# Decoupling the two spins with squares of Cholesky vectors: one C–O π bond and two lone pairs of carbonyl fluoride with the three bonds at C in one plane

Carbonyl fluoride (CF₂O, SMILES O=C(F)F, with its heavy atoms numbered from the left), with the three bonds at C in one plane. Bond lengths in Å: O–C 1.16. We keep 6 electrons in 4 localized RHF/6-31G* orbitals, and freeze the other 26. Filled in the mean field: 1 = sp(O), 2 = π(O–C), 3 = pz(O). Empty: 4 = π*(O–C). The exchange integrals (pq|pq) listed below are rounded up, to keep the repulsion positive.

H = Σ h_pq E_pq + ½ Σ (pq|rs) (E_pq E_rs − δ_qr E_ps), where E_pq = a†_p↑ a_q↑ + a†_p↓ a_q↓. It is defined by these rounded integrals, in millihartree, with h_pq = h_qp and (pq|rs) = (qp|rs) = (rs|pq). Any others are zero.
h11 = −4208, h22 = −3589, h33 = −3812, h44 = −2543, h24 = −680
(11|11) = 884, (11|22) = 609, (11|33) = 693, (11|44) = 466, (22|22) = 629, (22|33) = 609, (22|44) = 526, (33|33) = 734, (33|44) = 483, (44|44) = 555
(12|12) = 66, (13|13) = 91, (14|14) = 46, (23|23) = 29, (24|24) = 143, (34|34) = 13
(11|24) = 190, (22|24) = 96, (33|24) = 134, (44|24) = −20
(12|14) = 51, (23|34) = 14

Proved bounds are rounded outwards, and the gaps between them come from the printed numbers. Means, estimates and other approximate numbers below are rounded one at a time, so a list of them can miss its exact total in the last digit, and one that shows as zero may just be small. The bounds and gains that are used to compare choices come from unrounded coefficients, so a proof with rounded ones can differ from them. Choices that are combined are tuned again together, so their gains do not simply add.

The aim is to bound the lowest energy E of 6 electrons from below. Every level has a state with three electrons of each spin. One spin then has 4 states, against 16 for both together. So the plan is to pay for the repulsion between opposite spins with squares, and to solve what is left for each spin exactly.

## A trial state

H is small enough to diagonalize numerically, so we use the ground state and its energy to choose a short trial state, allowing up to seven configurations and 26 determinants in all. For an upper bound, mix these configurations, where |2↑2↓⟩ means a†_1↑ a†_1↓ a†_2↑ a†_3↑ a†_3↓ a†_4↓ acting on the vacuum, and so on:
φ1 = |2220⟩
φ2 = |2022⟩
φ3 = |2↑2↓⟩ − |2↓2↑⟩
φ4 = |0222⟩
The determinant |2220⟩ has the energy −2·4208 − 2·3589 − 2·3812 + 884 + 629 + 734 + 4·609 + 4·693 + 4·609 − 2·66 − 2·91 − 2·29 = −13699. By the Slater–Condon rules, the lower triangle of ⟨φi|H + 13699|φj⟩ is
φ1: 0
φ2: 143, 1014
φ3: −2, −234, 1168
φ4: 46, 66, −102, 1831
Take ψ = 50 φ1 − 7 φ2 − φ3 − φ4. Then ⟨ψ|H + 13699|ψ⟩ = −54371 and ⟨ψ|ψ⟩ = 2552, so E ≤ −13699 − 54371/2552 ≤ −13720.3.

## The repulsion between the spins

For one spin, let δn1 be the occupation of orbital 1 less its value in φ1, let T12 = a†_1 a_2 + a†_2 a_1, and so on, and let X_pq be δn_p for p = q and T_pq for p < q. Then
H = −6069 + H↑ + H↓ + C, with C = Σ (pq|rs) X_pq↑ X_rs↓.
Here H↑ has all the terms that act only on up electrons, along with the mean field of the down electrons in φ1, and likewise H↓. Eliminate δn4, since the δn add up to zero, and factorize C by Cholesky's method, each time taking the largest remaining diagonal element among the T that excite φ1. With the vectors rounded, and their weights lowered to keep the rest positive,
C = 142 L1↑ L1↓ + 45 L2↑ L2↓ + 12 L3↑ L3↓ + C′
L1 = T24 + 1.47 δn1 + 0.81 δn2 + 1.08 δn3
L2 = T14 + 1.11 T12
L3 = T34 + 1.08 T23
Exact elimination shows that the matrix of C′ is positive too, so C′ is a sum of more such terms.

## The plain squares

The square (L↑ + L↓)² shows that L↑ L↓ ≥ −½ L↑² − ½ L↓². Using this for every term cancels the repulsion within each spin too, and leaves each spin the one-electron operator
F = −3916 − 379.5 δn1 − 328.5 δn2 − 173.5 δn3 + 28.5 δn4 + 89.5 T24
Its lowest eigenvalue, rounded down and checked in exact arithmetic, gives Onsager's bound, E ≥ −6069 − 2·3937.2 = −13943.4, which is about 223.1 below the upper bound. In φ1, each T_ia from a filled to an empty orbital has ⟨T_ia²⟩ = 1, so these squares have the mean Σ (ia|ia) = 46 + 143 + 13 = 202.

## Squares that nearly vanish

Let A be the anti-Hermitian partner of L, with a†_i a_a − a†_a a_i in place of each such T_ia, and no other terms. Then L + A annihilates φ1. For any w > 0 and any y,
w |L↑ + y A↑ + L↓/4w|² = ½ L↑ L↓ + w |L↑ + y A↑|² + L↓²/16w,
where |B|² = B†B, and the same square with the spins exchanged pays for the other half. The plain square has w = ¼ and y = 0. With y near 1, a larger w lowers φ1 less, but lowers the state that L excites more. Suppose that L has the weight K, and that the state excited by its first T lies Δ above φ1 in F. If nothing else mattered, the best values would be w = √(Δ² + K²)/4K and y = Δ/√(Δ² + K²), and would raise the bound by K + Δ − √(Δ² + K²).

That estimate takes each vector alone, and ignores all other states and terms. The last column is what each really adds to those above it, with every w and y tuned (computed, not proved).

| vector | K | Δ | estimated w | estimated gain | computed gain |
| --- | --- | --- | --- | --- | --- |
| L1 | 142 | 357 | 0.7 | 114.8 | 105.2 |
| L2 | 45 | 408 | 2.3 | 42.5 | 68.8 |
| L3 | 12 | 202 | 4.2 | 11.6 | 16.2 |

Treat L1, L2 and L3, and keep the plain squares for the rest. Each spin is then left with the matrix F − Σ K (w |L + y A|² + L²/16w − ½ L²). Rounding can spoil the best w and y, so for a proof we tune them three times, with different safety margins, and keep the best rounded set.
Tuning gives (w, y) = (0.47, 1) for L1, (w, y) = (1.22, 1.24) for L2 and (w, y) = (1.42, 1.24) for L3. With one spin's occupations written in a row, the diagonal elements of its matrix are then about
1110: −3842, 1101: −3825, 1011: −3840, 0111: −3838
Its lowest eigenvector has a weight of about 1.00 on the mean field, and its lowest eigenvalue is at least −3842.4. So E ≥ −6069 − 2·3842.4 = −13753.8.

The lower bound is at most 33.5 below the upper bound. Evaluating each nonnegative part in ψ shows where that slack lies.

| part | slack |
| --- | --- |
| the squares for L1 | 13.4 |
| the squares for L2 | 11.4 |
| the squares for L3 | 3.5 |
| the plain squares for the rest of C | 5.0 |
| each spin's matrix, above its lowest eigenvalue | 0.2 |

## Recentring

Each spin can now move away from the mean field without paying for the repulsion between the two spins' displacements. To make it pay, measure each X from a new centre x. Then
C = Σ (pq|rs) [(X↑ − x)_pq (X↓ − x)_rs + x_pq (X↑ + X↓ − x)_rs].
Treat the first term as before, with the same A, and give each spin its own linear term and half of the constant. The best centres are the means of the X in the lowest state, or mixture of states, that results.

In the present eigenvector, the largest means are about 0.06 for T24. A numerical search leads to the centres −0.05 for δn2, 0.05 for δn4 and −0.03 for T24.
Tuning gives (w, y) = (0.57, 0.91) for L1, (w, y) = (1.07, 0.99) for L2 and (w, y) = (1.1, 0.99) for L3. With one spin's occupations written in a row, the diagonal elements of its matrix are then about
1110: −3837, 1101: −3772, 1011: −3837, 0111: −3735
Its lowest eigenvector has a weight of about 0.23 on the mean field, and its lowest eigenvalue is at least −3837.7. So E ≥ −6069 − 2·3837.7 = −13744.4.

The lower bound is at most 24.1 below the upper bound. Evaluating each nonnegative part in ψ shows where that slack lies.

| part | slack |
| --- | --- |
| the squares for L1 | 9.0 |
| the squares for L2 | 6.5 |
| the squares for L3 | 2.0 |
| the plain squares for the rest of C | 5.0 |
| each spin's matrix, above its lowest eigenvalue | 1.5 |
| rounding of the total and of the rows above | 0.1 |

## Result

So −13744.4 ≤ E ≤ −13720.3 is proved for this Hamiltonian. The window is 24.1 millihartree wide, against the 21.3 by which the upper bound lies below the mean-field determinant. Diagonalizing in floating point gives E ≈ −13720.4, which isn't part of the proof.

# The same method for one C–O π bond and two lone pairs of carbonyl fluoride with the three bonds at C each 24° out of plane

Carbonyl fluoride (CF₂O, SMILES O=C(F)F, with its heavy atoms numbered from the left), with the three bonds at C each 24° out of plane. Bond lengths in Å: O–C 1.16. We keep 6 electrons in 4 localized RHF/6-31G* orbitals, and freeze the other 26. Filled in the mean field: 1 = sp(O), 2 = π(O–C), 3 = pz(O). Empty: 4 = π*(O–C). The exchange integrals (pq|pq) listed below are rounded up, to keep the repulsion positive.

H = Σ h_pq E_pq + ½ Σ (pq|rs) (E_pq E_rs − δ_qr E_ps), where E_pq = a†_p↑ a_q↑ + a†_p↓ a_q↓. It is defined by these rounded integrals, in millihartree, with h_pq = h_qp and (pq|rs) = (qp|rs) = (rs|pq). Any others are zero.
h11 = −4168, h22 = −3427, h33 = −3804, h44 = −2764, h12 = −15, h14 = 5, h24 = −712
(11|11) = 891, (11|22) = 566, (11|33) = 705, (11|44) = 504, (22|22) = 592, (22|33) = 580, (22|44) = 549, (33|33) = 751, (33|44) = 511, (44|44) = 566
(12|12) = 54, (13|13) = 92, (14|14) = 53, (23|23) = 27, (24|24) = 175, (34|34) = 16
(11|12) = −6, (11|14) = −2, (11|24) = 203, (22|12) = 6, (22|14) = 1, (22|24) = 68, (33|14) = −1, (33|24) = 152, (44|12) = 1, (44|14) = −6, (44|24) = −5
(12|14) = 50, (12|24) = 4, (13|23) = 5, (13|34) = −2, (14|24) = 10, (23|34) = 16

The aim is to bound the lowest energy E of 6 electrons from below. Every level has a state with three electrons of each spin. One spin then has 4 states, against 16 for both together.

## A trial state

H is small enough to diagonalize numerically, so we use the ground state and its energy to choose a short trial state, allowing up to seven configurations and 26 determinants in all. For an upper bound, mix these configurations, where |2↑2↓⟩ means a†_1↑ a†_1↓ a†_2↑ a†_3↑ a†_3↓ a†_4↓ acting on the vacuum, and so on:
φ1 = |2220⟩
φ2 = |2022⟩
φ3 = |0222⟩
φ4 = |2↑2↓⟩ − |2↓2↑⟩
The determinant |2220⟩ has the energy −2·4168 − 2·3427 − 2·3804 + 891 + 592 + 751 + 4·566 + 4·705 + 4·580 − 2·54 − 2·92 − 2·27 = −13506. By the Slater–Condon rules, the lower triangle of ⟨φi|H + 13506|φj⟩ is
φ1: 0
φ2: 175, 800
φ3: 53, 54, 1549
φ4: 0, −146, −100, 1090
Take ψ = 100 φ1 − 21 φ2 − 3 φ3 − 3 φ4. Then ⟨ψ|H + 13506|ψ⟩ = −403641 and ⟨ψ|ψ⟩ = 10468, so E ≤ −13506 − 403641/10468 ≤ −13544.5.

## The repulsion between the spins

For one spin, let δn1 be the occupation of orbital 1 less its value in φ1, let T12 = a†_1 a_2 + a†_2 a_1, and so on, and let X_pq be δn_p for p = q and T_pq for p < q. Then
H = −5936 + H↑ + H↓ + C, with C = Σ (pq|rs) X_pq↑ X_rs↓.
Eliminate δn4, since the δn add up to zero, and factorize C by Cholesky's method, each time taking the largest remaining diagonal element among the T that excite φ1. With the vectors rounded, and their weights lowered to keep the rest positive,
C = 173 L1↑ L1↓ + 52 L2↑ L2↓ + 15 L3↑ L3↓ + C′
L1 = T24 + 1.19 δn1 + 0.42 δn2 + 0.9 δn3 + 0.02 T12 + 0.06 T14
L2 = T14 − 0.16 δn1 + 0.05 δn2 − 0.08 δn3 + 0.95 T12 − 0.01 T24
L3 = T34 − 0.13 T13 + T23
Exact elimination shows that the matrix of C′ is positive too, so C′ is a sum of more such terms.

## The plain squares

The square (L↑ + L↓)² shows that L↑ L↓ ≥ −½ L↑² − ½ L↓². Using this for every term cancels the repulsion within each spin too, and leaves each spin the one-electron operator
F = −3907 − 389 δn1 − 375 δn2 − 175 δn3 − 41 δn4 − 22.5 T12 + 4 T14 + 69.5 T24
Its lowest eigenvalue, rounded down and checked in exact arithmetic, gives Onsager's bound, E ≥ −5936 − 2·3920.9 = −13777.8, which is about 233.3 below the upper bound. In φ1, each T_ia from a filled to an empty orbital has ⟨T_ia²⟩ = 1, so these squares have the mean Σ (ia|ia) = 53 + 175 + 16 = 244.

## Squares that nearly vanish

The last column is what each really adds to those above it, with every w and y tuned (computed, not proved).

| vector | K | Δ | estimated w | estimated gain | computed gain |
| --- | --- | --- | --- | --- | --- |
| L1 | 173 | 334 | 0.5 | 130.9 | 103.4 |
| L2 | 52 | 348 | 1.7 | 48.1 | 72.4 |
| L3 | 15 | 134 | 2.2 | 14.2 | 18.2 |

Treat L1, L2 and L3, and keep the plain squares for the rest.
Tuning gives (w, y) = (0.41, 0.92) for L1, (w, y) = (0.89, 1.25) for L2 and (w, y) = (0.57, 1.19) for L3. With one spin's occupations written in a row, the diagonal elements of its matrix are then about
1110: −3822, 1101: −3820, 1011: −3801, 0111: −3809
Its lowest eigenvector has a weight of about 0.93 on the mean field, and its lowest eigenvalue is at least −3824.5. So E ≥ −5936 − 2·3824.5 = −13585.

The lower bound is at most 40.5 below the upper bound.

| part | slack |
| --- | --- |
| the squares for L1 | 9.8 |
| the squares for L2 | 13.6 |
| the squares for L3 | 4.6 |
| the plain squares for the rest of C | 6.4 |
| each spin's matrix, above its lowest eigenvalue | 6.0 |
| rounding of the total and of the rows above | 0.1 |

## Recentring

Each spin can now move away from the mean field without paying for the repulsion between the two spins' displacements. To make it pay, measure each X from a new centre x.

In the present eigenvector, the largest means are about 0.07 for δn4, −0.45 for T14 and −0.25 for T24. A numerical search leads to the centres −0.07 for δn2, 0.07 for δn4, 0.03 for T12, −0.03 for T14 and −0.01 for T24.
Tuning gives (w, y) = (0.46, 0.88) for L1, (w, y) = (0.86, 1.07) for L2 and (w, y) = (0.7, 1.06) for L3. With one spin's occupations written in a row, the diagonal elements of its matrix are then about
1110: −3817, 1101: −3813, 1011: −3809, 0111: −3757
Its lowest eigenvector has a weight of about 1.00 on the mean field, and its lowest eigenvalue is at least −3817.4. So E ≥ −5936 − 2·3817.4 = −13570.8.

The lower bound is at most 26.3 below the upper bound.

| part | slack |
| --- | --- |
| the squares for L1 | 5.8 |
| the squares for L2 | 9.3 |
| the squares for L3 | 3.7 |
| the plain squares for the rest of C | 6.3 |
| each spin's matrix, above its lowest eigenvalue | 1.0 |
| rounding of the total and of the rows above | 0.2 |

## Result

So −13570.8 ≤ E ≤ −13544.5 is proved for this Hamiltonian. The window is 26.3 millihartree wide, against the 38.5 by which the upper bound lies below the mean-field determinant. Diagonalizing in floating point gives E ≈ −13544.7, which isn't part of the proof.

# The same method for 6 electrons in 4 orbitals of carbonyl fluoride with the three bonds at C each 40° out of plane

Carbonyl fluoride (CF₂O, SMILES O=C(F)F, with its heavy atoms numbered from the left), with the three bonds at C each 40° out of plane. Bond lengths in Å: O–C 1.16. We keep 6 electrons in 4 localized RHF/6-31G* orbitals, and freeze the other 26. Filled in the mean field: 1 = sp(O), 2 = p(O) − sp(C), 3 = pz(O). Empty: 4 = π*(O–C). The exchange integrals (pq|pq) listed below are rounded up, to keep the repulsion positive.

H = Σ h_pq E_pq + ½ Σ (pq|rs) (E_pq E_rs − δ_qr E_ps), where E_pq = a†_p↑ a_q↑ + a†_p↓ a_q↓. It is defined by these rounded integrals, in millihartree, with h_pq = h_qp and (pq|rs) = (qp|rs) = (rs|pq). Any others are zero.
h11 = −4092, h22 = −2902, h33 = −3785, h44 = −3191, h12 = −43, h14 = 4, h24 = −624
(11|11) = 908, (11|22) = 427, (11|33) = 742, (11|44) = 614, (22|22) = 555, (22|33) = 465, (22|44) = 511, (33|33) = 807, (33|44) = 605, (44|44) = 597
(12|12) = 26, (13|13) = 102, (14|14) = 81, (23|23) = 16, (24|24) = 169, (34|34) = 27
(11|12) = −1, (11|24) = 197, (22|12) = 8, (22|14) = 2, (22|24) = −47, (33|12) = 4, (33|14) = −1, (33|24) = 168, (44|12) = 6, (44|14) = 3, (44|24) = 91
(12|14) = 43, (12|24) = 4, (13|23) = 6, (13|34) = 1, (14|24) = 10, (23|34) = 17

The aim is to bound the lowest energy E of 6 electrons from below. Every level has a state with three electrons of each spin. One spin then has 4 states, against 16 for both together.

## A trial state

H is small enough to diagonalize numerically, so we use the ground state and its energy to choose a short trial state, allowing up to seven configurations and 26 determinants in all. For an upper bound, mix these configurations, where |2↑2↓⟩ means a†_1↑ a†_1↓ a†_2↑ a†_3↑ a†_3↓ a†_4↓ acting on the vacuum, and so on:
φ1 = |2220⟩
φ2 = |2022⟩
φ3 = |2↑2↓⟩ − |2↓2↑⟩
φ4 = |0222⟩
The determinant |2220⟩ has the energy −2·4092 − 2·2902 − 2·3785 + 908 + 555 + 807 + 4·427 + 4·742 + 4·465 − 2·26 − 2·102 − 2·16 = −13040. By the Slater–Condon rules, the lower triangle of ⟨φi|H + 13040|φj⟩ is
φ1: 0
φ2: 169, 640
φ3: −2, 274, 848
φ4: 81, 26, −86, 1143
Take ψ = 50 φ1 − 14 φ2 + 4 φ3 − 3 φ4. Then ⟨ψ|H + 13040|ψ⟩ = −138845 and ⟨ψ|ψ⟩ = 2737, so E ≤ −13040 − 138845/2737 ≤ −13090.7.

## The repulsion between the spins

For one spin, let δn1 be the occupation of orbital 1 less its value in φ1, let T12 = a†_1 a_2 + a†_2 a_1, and so on, and let X_pq be δn_p for p = q and T_pq for p < q. Then
H = −5538 + H↑ + H↓ + C, with C = Σ (pq|rs) X_pq↑ X_rs↓.
Eliminate δn4, since the δn add up to zero, and factorize C by Cholesky's method, each time taking the largest remaining diagonal element among the T that excite φ1. With the vectors rounded, and their weights lowered to keep the rest positive,
C = 167 L1↑ L1↓ + 79 L2↑ L2↓ + 26 L3↑ L3↓ + C′
L1 = T24 + 0.63 δn1 − 0.82 δn2 + 0.46 δn3 + 0.02 T12 + 0.06 T14
L2 = T14 − 0.12 δn1 + 0.09 δn2 − 0.11 δn3 + 0.53 T12
L3 = T34 + 0.04 T13 + 0.63 T23
Exact elimination shows that the matrix of C′ is positive too, so C′ is a sum of more such terms.

## The plain squares

The square (L↑ + L↓)² shows that L↑ L↓ ≥ −½ L↑² − ½ L↓². Using this for every term cancels the repulsion within each spin too, and leaves each spin the one-electron operator
F = −3889.5 − 496.5 δn1 − 391 δn2 − 233 δn3 − 168 δn4 − 32.5 T12 + 2 T14 − 40 T24
Its lowest eigenvalue, rounded down and checked in exact arithmetic, gives Onsager's bound, E ≥ −5538 − 2·3896.7 = −13331.4, which is about 240.7 below the upper bound. In φ1, each T_ia from a filled to an empty orbital has ⟨T_ia²⟩ = 1, so these squares have the mean Σ (ia|ia) = 81 + 169 + 27 = 277.

## Squares that nearly vanish

The last column is what each really adds to those above it, with every w and y tuned (computed, not proved).

| vector | K | Δ | estimated w | estimated gain | computed gain |
| --- | --- | --- | --- | --- | --- |
| L1 | 167 | 223 | 0.4 | 111.4 | 122.4 |
| L2 | 79 | 328.5 | 1.1 | 69.6 | 21.1 |
| L3 | 26 | 65 | 0.7 | 21.0 | 1.0 |

Treat L1 and L2, and keep the plain squares for the rest.
Tuning gives (w, y) = (0.29, 0.88) for L1 and (w, y) = (0.56, 0.68) for L2. With one spin's occupations written in a row, the diagonal elements of its matrix are then about
1110: −3816, 1101: −3825, 1011: −3795, 0111: −3660
Its lowest eigenvector has a weight of about 0.00 on the mean field, and its lowest eigenvalue is at least −3824.9. So E ≥ −5538 − 2·3824.9 = −13187.8.

The lower bound is at most 97.1 below the upper bound.

| part | slack |
| --- | --- |
| the squares for L1 | 29.5 |
| the squares for L2 | 18.1 |
| the plain squares for the rest of C | 31.0 |
| each spin's matrix, above its lowest eigenvalue | 18.4 |
| rounding of the total and of the rows above | 0.1 |

## Recentring

Each spin can now move away from the mean field without paying for the repulsion between the two spins' displacements. To make it pay, measure each X from a new centre x.

In the present eigenvector, the largest means are about −1.00 for δn3 and 1.00 for δn4. With every vector treated, and the centres tuned to suit, going back to the plain square would lose about 12.6 for L3 (computed, not proved). So treat L3 too. For that choice, a numerical search leads to the centres −0.02 for δn1, −0.11 for δn2, −0.16 for δn3, 0.29 for δn4, 0.08 for T12, −0.06 for T14 and 0.07 for T24.
Tuning gives (w, y) = (0.36, 0.79) for L1, (w, y) = (0.69, 0.94) for L2 and (w, y) = (0.33, 0.67) for L3. With one spin's occupations written in a row, the diagonal elements of its matrix are then about
1110: −3804, 1101: −3804, 1011: −3794, 0111: −3736
Its lowest eigenvector has a weight of about 0.00 on the mean field, and its lowest eigenvalue is at least −3804.4. So E ≥ −5538 − 2·3804.4 = −13146.8.

The lower bound is at most 56.1 below the upper bound.

| part | slack |
| --- | --- |
| the squares for L1 | 16.4 |
| the squares for L2 | 9.4 |
| the squares for L3 | 10.6 |
| the plain squares for the rest of C | 16.9 |
| each spin's matrix, above its lowest eigenvalue | 2.7 |
| rounding of the total and of the rows above | 0.1 |

## Result

So −13146.8 ≤ E ≤ −13090.7 is proved for this Hamiltonian. The window is 56.1 millihartree wide, against the 50.7 by which the upper bound lies below the mean-field determinant. Diagonalizing in floating point gives E ≈ −13091.3, which isn't part of the proof.